A one-particle bond with moving nuclei: masses 1500, 1000 and 1 and charges 1/2, 1/2 and −1

In the 3D continuum (ħ = 1), three particles with masses 1500, 1000 and 1 and charges 1/2, 1/2 and −1 have
H = p₁²/3000 + p₂²/2000 + p₃²/2 + 1/(4r₁₂) − 1/(2r₁₃) − 1/(2r₂₃).
E is the bottom of the spectrum at zero total momentum.

Final and intermediate bounds are rounded outwards (lower ones down, upper ones up) unless uncertified, with their coefficients and those of P rounded in the safe direction. Gaps come from the printed bounds.

1. Trial states. Any state's mean energy bounds E from above. With R = r₁₂, take ψ² = Rⁿ exp(−r₁₃ − r₂₃ − (b − 1)R). Integrating out particle 3 leaves R the weight (3 + 3R + R²)Rⁿ⁺²e^(−bR), and a factor 1/r₁₃ replaces the bracket by 3 + 3R. Below, the integrals are in units of n!/bⁿ⁺¹. By parts, ψ = e^(−F) has ⟨pᵢ²⟩ = ⟨∇ᵢ²F⟩/2. With ⟨1/r₂₃⟩ = ⟨1/r₁₃⟩, that gives ⟨p₃²⟩ = ⟨1/r₁₃⟩ and ⟨p₁²⟩ = ⟨p₂²⟩ = ⟨2/r₁₃ + 2(b − 1)/R − n/R²⟩/4. The kinetic energy is T = (1201/2400)⟨1/r₁₃⟩ + (2(b − 1)⟨1/R⟩ − n⟨1/R²⟩)/4800, and the net attraction is V = ⟨1/r₁₃⟩ − (1/4)⟨1/R⟩. The best dilation gives −V²/(4T). A scan up to n = 24 suggests the last of these:
n = 0, b = 1.8: the norm is 6/1.8² + 18/1.8³ + 24/1.8⁴ ≈ 7.22451, and ⟨1/r₁₃⟩ ≈ (6/1.8² + 18/1.8³)/7.22451 ≈ 0.68354 and ⟨1/R⟩ ≈ (3/1.8 + 6/1.8² + 6/1.8³)/7.22451 ≈ 0.62943.
So T ≤ 0.34227, V ≥ 0.52618 and E ≤ −0.52618²/(4·0.34227) ≤ −0.20222.
n = 8, b = 6.8: the norm is 270/6.8² + 2970/6.8³ + 11880/6.8⁴ ≈ 20.8409, and ⟨1/r₁₃⟩ ≈ (270/6.8² + 2970/6.8³)/20.8409 ≈ 0.73340, ⟨1/R⟩ ≈ (27/6.8 + 270/6.8² + 990/6.8³)/20.8409 ≈ 0.62177 and ⟨1/R²⟩ ≈ (3 + 27/6.8 + 90/6.8²)/20.8409 ≈ 0.42786.
So T ≤ 0.36780, V ≥ 0.57795 and E ≤ −0.57795²/(4·0.36780) ≤ −0.22704.
n = 24, b = 17: the norm is 1950/17² + 52650/17³ + 491400/17⁴ ≈ 23.34742, and ⟨1/r₁₃⟩ ≈ (1950/17² + 52650/17³)/23.34742 ≈ 0.748, ⟨1/R⟩ ≈ (75/17 + 1950/17² + 17550/17³)/23.34742 ≈ 0.630962 and ⟨1/R²⟩ ≈ (3 + 75/17 + 650/17²)/23.34742 ≈ 0.413789.
So T ≤ 0.37645, V ≥ 0.59025 and E ≤ −0.59025²/(4·0.37645) ≤ −0.23136.

2. Fixed nuclei, from below. Dropping p₁² and p₂² can only lower E (Brattsev and Epstein). With r₁ and r₂ for r₁₃ and r₂₃, in units of length 2, E is at least 1/4 times the least value of ε + 0.5/R, where ε is the lowest level of h = −∇²/2 − 1/r₁ − 1/r₂ with centres R apart. Put ξ = (r₁ + r₂)/R, η = (r₂ − r₁)/R, x = η² and ψ = (ξ + c)^σ·e^(−pξ)P(x), with σ = 2R/(2p) − 1. Then hψ/ψ + 2p²/R² = (GP/P − f)/(2r₁r₂), where y = 1/(ξ + c),
f = σ[2pc + σ + 1 − 2(p(c² − 1) + cσ)y + (σ − 1)(c² − 1)y²] and GP = (1 − x)(p²P − 2P′ − 4xP″) + 4xP′.
By Barta's inequality, P > 0 and GP ≥ P·max f prove that h is at least −2p²/R². P comes from the power series, and a polynomial is nonnegative on [0, 1] if its coefficients' running sums are.
R = 0.74, p = 0.661: σ = 1.48/1.322 − 1 ≈ 0.11952, and c = 0.94 gives f ≤ 0.2824 − 0.0084y + 0.0123y² ≤ 0.2824 for 0 < y ≤ 1/1.94. P = 1 + 0.077x has GP − 0.2824P = 0.000521 + 0.036977117x − 0.033642917x² ≥ 0. So R²ε ≥ −0.873842.
R = 1.5, p = 1.19: σ = 3/2.38 − 1 ≈ 0.26050, and c = 0.9 gives f ≤ 0.887 − 0.004y + 0.037y² ≤ 0.896 for 0 < y ≤ 1/1.9. P = 1 + 0.26x + 0.02x² has GP − 0.896P = 0.0001 + 0.039126x + 0.042216x² − 0.028322x³ ≥ 0. So R²ε ≥ −2.8322.
R = 2.5, p = 1.77: σ = 5/3.54 − 1 ≈ 0.41243, and c = 0.9 gives f ≤ 1.897 − 0.028y + 0.047y² ≤ 1.897 for 0 < y ≤ 1/1.9. P = 1 + 0.617x + 0.111x² has GP − 1.897P = 0.0019 − 0.0003497x + 0.4241856x² − 0.3477519x³ ≥ 0. So R²ε ≥ −6.2658.

3. Between those distances. R²ε is concave, since in units of R the operator R²h is linear in R. So it lies above its chords, and for U = ε + 0.5/R:
R ≤ 0.50: the united atom gives R²ε ≥ −2R², and U ≥ −1.
0.50 to 0.74: R²ε ≥ 0.279 − 1.558R, so U ≥ 0.279/R² − 1.058/R ≥ −1.004, with the minimum at R ≈ 0.527.
0.74 to 1.5: R²ε ≥ 1.033 − 2.577R, so U ≥ 1.033/R² − 2.077/R ≥ −1.045, with the minimum at R ≈ 0.995.
1.5 to 2.5: R²ε ≥ 2.318 − 3.434R, so U ≥ 2.318/R² − 2.934/R ≥ −0.929, with the minimum at R ≈ 1.58.
R ≥ 2.5: ε rises with R (Lieb and Simon), so U ≥ −6.2658/2.5² ≥ −1.003.
So E ≥ −(1/4)·1.045 = −0.26125.

Result: −0.26125 ≤ E ≤ −0.23136. The gap is 12.9% of the trial state's total binding, 0.23136. The continuum starts with the atom of particles 1 and 3, at −(1500/1501)·(1/2)²/2 = −375/3002. So the system is bound by at least 0.10644, against 0.07730 from n = 0. The exact fixed-nucleus curve, which guided each R and p, would give −0.238 as the lower bound (uncertified).

Second case. Three particles with masses 1500, 1000 and 1 and charges 2/3, 2/3 and −1 have
H = p₁²/3000 + p₂²/2000 + p₃²/2 + 4/(9r₁₂) − 2/(3r₁₃) − 2/(3r₂₃).

1. Trial states. The kinetic energy is T = (1201/2400)⟨1/r₁₃⟩ + (2(b − 1)⟨1/R⟩ − n⟨1/R²⟩)/4800, and the net attraction is V = (4/3)⟨1/r₁₃⟩ − (4/9)⟨1/R⟩. The best dilation gives −V²/(4T). A scan up to n = 24 suggests the last of these:
n = 0, b = 1.5: the norm is 6/1.5² + 18/1.5³ + 24/1.5⁴ ≈ 12.74074, and ⟨1/r₁₃⟩ ≈ (6/1.5² + 18/1.5³)/12.74074 ≈ 0.62791 and ⟨1/R⟩ ≈ (3/1.5 + 6/1.5² + 6/1.5³)/12.74074 ≈ 0.50581.
So T ≤ 0.31433, V ≥ 0.61240 and E ≤ −0.61240²/(4·0.31433) ≤ −0.2982.
n = 8, b = 5.7: the norm is 270/5.7² + 2970/5.7³ + 11880/5.7⁴ ≈ 35.60183, and ⟨1/r₁₃⟩ ≈ (270/5.7² + 2970/5.7³)/35.60183 ≈ 0.683885, ⟨1/R⟩ ≈ (27/5.7 + 270/5.7² + 990/5.7³)/35.60183 ≈ 0.516627 and ⟨1/R²⟩ ≈ (3 + 27/5.7 + 90/5.7²)/35.60183 ≈ 0.295123.
So T ≤ 0.34275, V ≥ 0.68223 and E ≤ −0.68223²/(4·0.34275) ≤ −0.3394.
n = 24, b = 14: the norm is 1950/14² + 52650/14³ + 491400/14⁴ ≈ 41.92784, and ⟨1/r₁₃⟩ ≈ (1950/14² + 52650/14³)/41.92784 ≈ 0.694915, ⟨1/R⟩ ≈ (75/14 + 1950/14² + 17550/14³)/41.92784 ≈ 0.517601 and ⟨1/R²⟩ ≈ (3 + 75/14 + 650/14²)/41.92784 ≈ 0.278418.
So T ≤ 0.34916, V ≥ 0.69650 and E ≤ −0.69650²/(4·0.34916) ≤ −0.3473.

2. Fixed nuclei, from below. With r₁ and r₂ for r₁₃ and r₂₃, in units of length 3/2, and since 2/3 > 0.666, E is at least 4/9 times the least value of ε + 0.666/R, where ε is the lowest level of h = −∇²/2 − 1/r₁ − 1/r₂ with centres R apart.
R = 1, p = 0.856: σ = 2/1.712 − 1 ≈ 0.16822, and c = 0.92 gives f ≤ 0.4615 − 0.0078y + 0.0215y² ≤ 0.4633 for 0 < y ≤ 1/1.92. P = 1 + 0.134x has GP − 0.4633P = 0.001436 + 0.107368424x − 0.098186624x² ≥ 0. So R²ε ≥ −1.465472.
R = 1.8, p = 1.37: σ = 3.6/2.74 − 1 ≈ 0.31387, and c = 0.9 gives f ≤ 1.187 − 0.013y + 0.041y² ≤ 1.192 for 0 < y ≤ 1/1.9. P = 1 + 0.3424x + 0.0343x² has GP − 1.192P = 0.0001 + 0.00040976x + 0.06684151x² − 0.06437767x³ ≥ 0. So R²ε ≥ −3.7538.
R = 4, p = 2.53: σ = 8/5.06 − 1 ≈ 0.58103, and c = 0.896 gives f ≤ 3.553 − 0.025y + 0.049y² ≤ 3.554 for 0 < y ≤ 1/1.896. P = 1 + 1.42x + 0.51x² + 0.08x³ has GP − 3.554P = 0.0069 + 0.041698x + 0.162641x² + 0.323293x³ − 0.512072x⁴ ≥ 0. So R²ε ≥ −12.8018.

3. Between those distances. R²ε is concave, since in units of R the operator R²h is linear in R. So it lies above its chords, and for U = ε + 0.666/R:
R ≤ 0.58: the united atom gives R²ε ≥ −2R², and U ≥ −0.852.
0.58 to 1: R²ε ≥ 0.422 − 1.888R, so U ≥ 0.422/R² − 1.222/R ≥ −0.885, with the minimum at R ≈ 0.691.
1 to 1.8: R²ε ≥ 1.395 − 2.861R, so U ≥ 1.395/R² − 2.195/R ≥ −0.864, with the minimum at R ≈ 1.27.
1.8 to 4: R²ε ≥ 3.649 − 4.113R, so U ≥ 3.649/R² − 3.447/R ≥ −0.815, with the minimum at R ≈ 2.12.
R ≥ 4: ε rises with R (Lieb and Simon), so U ≥ −12.8018/4² ≥ −0.801.
So E ≥ −(4/9)·0.885 = −59/150 ≥ −0.3934.

Result: −0.3934 ≤ E ≤ −0.3473. The gap is 13.3% of the trial state's total binding, 0.3473. The continuum starts with the atom of particles 1 and 3, at −(1500/1501)·(2/3)²/2 = −1000/4503. So the system is bound by at least 0.1252, against 0.0761 from n = 0. The exact fixed-nucleus curve would give −0.360 as the lower bound (uncertified).